Two-sided bounds on the ionization energies of trans-HCSH

HCSH is a chain H–C–S–H′ with dihedral angle τ (0° is cis), with z pointing from C to S and H in the yz plane on the +y side. It has C–H = 1.12 Å, C–S = 1.67 Å, S–H′ = 1.37 Å, ∠HCS = 102°, ∠H′SC = 101° and τ = 180°. Ĥ is the Coulomb Hamiltonian of 8 electrons (16 more are frozen) in 8 orbitals: 8a′² 9a′² 2a″² 10a′² of Hartree–Fock (RHF) in cc-pVDZ, and the 4 virtual combinations closest to the STO-3G space. Its rounded integrals define a finite-basis problem, not the continuum one. Energies are in eV, with totals counted from E(RHF) = −436.460 Eh. The Fock levels are 8a′ −15.14 (61% on S), 9a′ −14.94 (42% on C), 2a″ −11.84 (84% on S), 10a′ −9.96 (73% on C), 3a″ 4.95 (84% on C), 11a′ 10.16 (49% on S), 12a′ 13.50 (51% on C) and 13a′ 16.27 (50% on H). Percentages are uncertified weights of orbitals on atoms and, below, of vectors in excitations i → a of the RHF determinant (only the largest are listed).

ψ is the lowest of 924 ¹A′ states (in Cs). Bound the vertical ionization energies I₁ ≤ I₂ ≤ …, counted within each symmetry, to ²A′ and ²A″ states of HCSH⁺ in the same orbitals, with trial spaces of up to n + 1 holes and n particles (1h, 2h1p, …) and sharp floors under higher levels. Bounds are rounded outwards. Widths are taken from the printed bounds; other table entries, intermediate steps and diagnostics use unrounded values.

As exceptions, the intervals for I + ε and comparisons between bounds come from the printed numbers. In the tables, the Ritz value θ₁ is an upper bound, and so is rounded up.

A converged Temple bound fixes ψ's energy at −1.3955. Counted from there, Ritz values θ_j are upper bounds on I_j. Let W be the Gram matrix of their residuals, with W₁₁ = σ₁². Let β_m be level m + 1, rounded down after an untimed diagonalization and proved by a Cholesky factorization, so that I_(m+1) ≥ β_m. If θ_m < β_m, the eigenvalues of the m×m matrix θ_j δ_jk − W_jk/√((β_m − θ_j)(β_m − θ_k)) are lower bounds on I₁ to I_m (Lehmann; Temple for m = 1).

²A′ has 1204 states, beginning with 83% 10a′ hole, 41% 2a″ 10a′ → 3a″, 55% 2a″ 10a′ → 3a″ and 49% 9a′ hole, and β₁ = 13.70, β₂ = 14.90 and β₃ = 15.00. The bare 10a′ hole has θ = 9.960 + 1.396, and 44% of its variance is from 2h1p terms; its largest part is 12% 9a′ 2a″ 10a′ → 3a″ 12a′. At 3h2p, θ₁ = 8.840, θ₂ = 13.949, W₁₁ = 5.413, W₂₂ = 9.343 and |W₁₂| = 2.711. Temple gives I₁ ≥ 8.840 − 5.413/(13.70 − 8.840) ≈ 7.72. For m = 2 the diagonal is 8.840 − 5.413/6.060 = 7.95 and 13.949 − 9.343/0.951 = 4.12, and the coupling 2.711/√(6.060×0.951) = 1.13, so I₁ ≥ 3.81 and I₂ ≥ 8.25.
space | size | ms | θ₁ | σ₁ | I₁ ≥ (m = 1) | I₁ ≥ (m = 2) | I₁ ≥ (m = 3) | I₂ without β₁
1h | 3 | 4 | 11.36 | 8.00 | −15.93 | – | – | ≤ 16.34
2h1p | 39 | 5 | 9.83 | 6.07 | 0.31 | −104 | – | [2.90, 14.65]
3h2p | 215 | 7 | 8.85 | 2.33 | 7.72 | 3.81 | – | [8.25, 13.95]
4h3p | 602 | 31 | 8.76 | 1.27 | 8.42 | 8.47 | 4.45 | [12.85, 13.72]
5h4p | 989 | 120 | 8.7289 | 0.244 | 8.7168 | 8.7191 | 8.7192 | [13.59, 13.71]
6h5p | 1165 | 190 | 8.7283 | 0.115 | 8.7255 | 8.7260 | 8.7261 | [13.6958, 13.7013]
At 6h5p, m = 3 is 1.3 times as tight as Temple. At 4h3p, m = 3 is 13 times looser than Temple.

²A″ has 1148 states, beginning with 88% 2a″ hole, 85% 10a′² → 3a″, 66% 9a′ 10a′ → 3a″ and 52% 8a′ 10a′ → 3a″, and β₁ = 12.98, β₂ = 17.26 and β₃ = 17.59. The bare 2a″ hole has θ = 11.842 + 1.396, and 21% of its variance is from 2h1p terms; its largest part is 12% 8a′² 2a″ → 11a′². At 3h2p, Temple gives I₁ ≥ 11.785 − 1.868²/(12.98 − 11.785) ≈ 8.86.
space | size | ms | θ₁ | σ₁ | I₁ ≥ (m = 1) | I₁ ≥ (m = 2) | I₁ ≥ (m = 3)
1h | 1 | 2 | 13.24 | 6.64 | – | – | –
2h1p | 29 | 4 | 12.69 | 5.45 | −87.16 | 1.52 | –
3h2p | 197 | 7 | 11.79 | 1.87 | 8.86 | 8.84 | –
4h3p | 574 | 34 | 11.73 | 1.07 | 10.80 | 11.51 | 11.42
5h4p | 951 | 130 | 11.7080 | 0.229 | 11.6666 | 11.6984 | 11.6989
6h5p | 1119 | 190 | 11.7075 | 0.0820 | 11.7021 | 11.7062 | 11.7062
At 2h1p, m = 2 is 8.9 times as tight as Temple.

The best bounds, including those from β, compare with Koopmans' theorem (ε is the Fock level, as rounded) as follows, for the distinct tabulated levels enclosed to within 2 eV:
state | largest part | I | width/I | Koopmans' −ε | I + ε
1 ²A′ | 83% 10a′ hole | [8.7261, 8.7283] | 0.025% | 9.96 | [−1.2339, −1.2317]
1 ²A″ | 88% 2a″ hole | [11.7062, 11.7075] | 0.011% | 11.84 | [−0.1338, −0.1325]
2 ²A′ | 41% 2a″ 10a′ → 3a″ | [13.70, 13.7013] | 0.0095% | – | –